Free energy of the repulsive lattice gas on the bilayer Lieb lattice with two types of bond

The infinite bilayer Lieb lattice has sites A to F in each cell (x,y). With a bare letter meaning cell 0, the bonds of type 1 are the translates of A–C, A–C(−1,0), A–E, A–E(0,−1), B–D, B–D(−1,0), B–F, B–F(0,−1), C–D and E–F; those of type 2 are the translates of A–B. Each site holds n = 0 or 1 particles. The Boltzmann weight has a factor (1/10)^(nᵢnⱼ) for each bond of type 1 and (5/6)^(nᵢnⱼ) for each bond of type 2. Z sums these weights on a box of N sites with free boundaries. Bound p = lim (ln Z)/N, which is −βf per site.

Bounds are rounded outwards (lower ones down, upper ones up). Gaps and percentages come from the printed numbers.

Give the states 0, 1 independent probabilities (2/3, 1/3) on A; (42/43, 1/43) on B; (12/13, 1/13) on C and E; (4/7, 3/7) on D and F. By Gibbs–Bogoliubov, p is at least any state's entropy plus its mean log weight, here 0.4425 + 0.0347 ln(1/10) + 0.0013 ln(5/6), so p ≥ 0.3623.

Order the sites by y, then x, then letter, and write the weight as a product of one factor W per site, which depends on that site and on a few earlier ones, its shield. Summing over the last site turns its W into a number R(shield), and so on backwards, so each site multiplies Z by between min R and max R. Moving a positive factor from some sites in one W to their translates in another leaves p unchanged, and can make R more even. Each site is numbered 0, and its shield 1, 2, … is the first k of its list, but always includes those before the semicolon, with which it interacts.
A: C(−1,0), E(0,−1); D(−1,0), F(0,−1), E(1,−1), F(1,−1), E(−1,0), E(2,−1), F(−1,0)
B: A, D(−1,0), F(0,−1); F(1,−1), E(1,−1), F(−1,0), F(2,−1), E(−1,0), E(2,−1)
C: A; E(1,−1), B, F(1,−1), E(2,−1), F(2,−1), E(3,−1), F(3,−1), E(−1,0)
D: C, B; F(1,−1), E(1,−1), F(2,−1), E(2,−1), F(3,−1), E(3,−1), A
E: A; B, E(−1,0), F(−1,0), E(−2,0), C, E(1,−1), F(−2,0), D
F: E, B; F(−1,0), E(−1,0), F(−2,0), D, F(1,−1), E(−2,0), C

With nothing moved, only the sites that interact with site 0 matter.
A: W = (1/10)^(n₀n₁ + n₀n₂), so R(00) = 2, R(01) = R(10) = 1 + 1/10 = 11/10, R(11) = 1 + 1/100 = 101/100.
B: W = (1/10)^(n₀n₂ + n₀n₃) · (5/6)^(n₀n₁), so R(000) = 2, R(001) = R(010) = 1 + 1/10 = 11/10, R(011) = 1 + 1/100 = 101/100, R(100) = 1 + 5/6 = 11/6, R(101) = R(110) = 1 + 1/12 = 13/12, R(111) = 1 + 1/120 = 121/120.
C: W = (1/10)^(n₀n₁), so R(0) = 2, R(1) = 1 + 1/10 = 11/10.
D: W = (1/10)^(n₀n₁ + n₀n₂), so R(00) = 2, R(01) = R(10) = 1 + 1/10 = 11/10, R(11) = 1 + 1/100 = 101/100.
E: W = (1/10)^(n₀n₁), so R(0) = 2, R(1) = 1 + 1/10 = 11/10.
F: W = (1/10)^(n₀n₁ + n₀n₂), so R(00) = 2, R(01) = R(10) = 1 + 1/10 = 11/10, R(11) = 1 + 1/100 = 101/100.
Hence 101/100 × 121/120 × 11/10 × 101/100 × 11/10 × 101/100 ≤ e^(6p) ≤ 2 × 2 × 2 × 2 × 2 × 2, and 0.038 ≤ p ≤ 0.694.

At k = 1, move factors from 1 of A to 0 of C; 2 of A to 0 of E; 2 of B to 0 of D; 3 of B to 0 of F; 1 of C to 0 of A; 2 of D to 0 of B; 1 of D to 0 of C; 1 of E to 0 of A; 2 of F to 0 of B and 1 of F to 0 of E.
A: W = (1/10)^(n₀n₁ + n₀n₂) · (6/5)^(n₁ + n₂) · (2/3)^(2n₀), so R(00) = 1 + 4/9 = 13/9, R(01) = R(10) = 6/5 + 4/75 = 94/75, R(11) = 36/25 + 4/625 = 904/625.
B: W = (1/10)^(n₀n₂ + n₀n₃) · (5/6)^(n₀n₁) · (5/4)^(n₂ + n₃) · (3/4)^(2n₀), so R(000) = 1 + 0.563 = 1.563, R(001) = R(010) = 1.250 + 0.070 = 1.320, R(011) = 1.5625 + 0.0088 ≈ 1.571, R(100) = 1 + 0.469 = 1.469, R(101) = R(110) = 1.250 + 0.059 = 1.309, R(111) = 1.563 + 0.007 = 1.570.
C: W = (1/10)^(n₀n₁) · (5/6)^n₀ · (3/2)^n₁ · (3/4)^n₀, so R(0) = 1 + 5/8 = 13/8, R(1) = 3/2 + 3/32 = 51/32.
D: W = (1/10)^(n₀n₁ + n₀n₂) · (4/5)^n₀ · (4/3)^(n₁ + n₂), so R(00) = 1 + 4/5 = 9/5, R(01) = R(10) = 4/3 + 8/75 = 36/25, R(11) = 16/9 + 16/1125 = 224/125.
E: W = (1/10)^(n₀n₁) · (5/6)^n₀ · (3/2)^n₁ · (3/4)^n₀, so R(0) = 1 + 5/8 = 13/8, R(1) = 3/2 + 3/32 = 51/32.
F: W = (1/10)^(n₀n₁ + n₀n₂) · (4/5)^n₀ · (4/3)^(n₁ + n₂), so R(00) = 1 + 4/5 = 9/5, R(01) = R(10) = 4/3 + 8/75 = 36/25, R(11) = 16/9 + 16/1125 = 224/125.
Hence, rounding outwards, 94/75 × 1.308 × 51/32 × 36/25 × 51/32 × 36/25 ≤ e^(6p) ≤ 904/625 × 1.572 × 13/8 × 9/5 × 13/8 × 9/5, and 0.359 ≤ p ≤ 0.495.

Next, arbitrary moved factors are optimized for each side separately, the lower one by a local search. The upper bound is then the Markov entropy decomposition, which replaces the entropy per site by that of a site given its shield. Gaps are relative to Δ = p + 0.2739, the gain over uniformly random states, which is 0.718 at the midpoint of the best bounds.
k | shield states | p ≥ | p ≤ | gap/Δ | time
1 | 24 | 0.427 | 0.491 | 8.9% | 0.2 s
2 | 28 | 0.432 | 0.469 | 5.2% | 0.3 s
3 | 48 | 0.436 | 0.450 | 1.9% | 0.3 s
4 | 96 | 0.4410 | 0.4466 | 0.78% | 0.4 s
5 | 192 | 0.4426 | 0.4451 | 0.35% | 0.6 s
6 | 384 | 0.4432 | 0.4444 | 0.17% | 0.7 s
7 | 768 | 0.44349 | 0.44422 | 0.10% | 2 s
8 | 1,536 | 0.44361 | 0.44408 | 0.065% | 5 s
9 | 3,072 | 0.44366 | 0.44395 | 0.040% | 22 s

The Bethe approximation, 0.44309, lies 0.079% of Δ below the best lower bound. At k = 6, the upper bound is 0.694 with nothing moved, 0.4906 with one-site factors, 0.4460 with pairs and 0.4444 with triples, as with all factors.

The local distribution that attains the k = 9 upper bound has, uncertified, ⟨nᵢnⱼ⟩ = 0.010 on type 1, ⟨nᵢnⱼ⟩ = 0.020 on type 2 and ⟨nᵢ⟩ = 0.254, against 0.021, 0.008 and 0.228 in the product state. With an added weight w^(nᵢ) for each site, w = 20/21 gives p ≤ 0.43167 and w = 21/20 gives p ≤ 0.45644. As p is convex in ln w, with slope ⟨nᵢ⟩, chords to p ≥ 0.44366 prove 0.245 ≤ ⟨nᵢ⟩ ≤ 0.262, averaged over sites.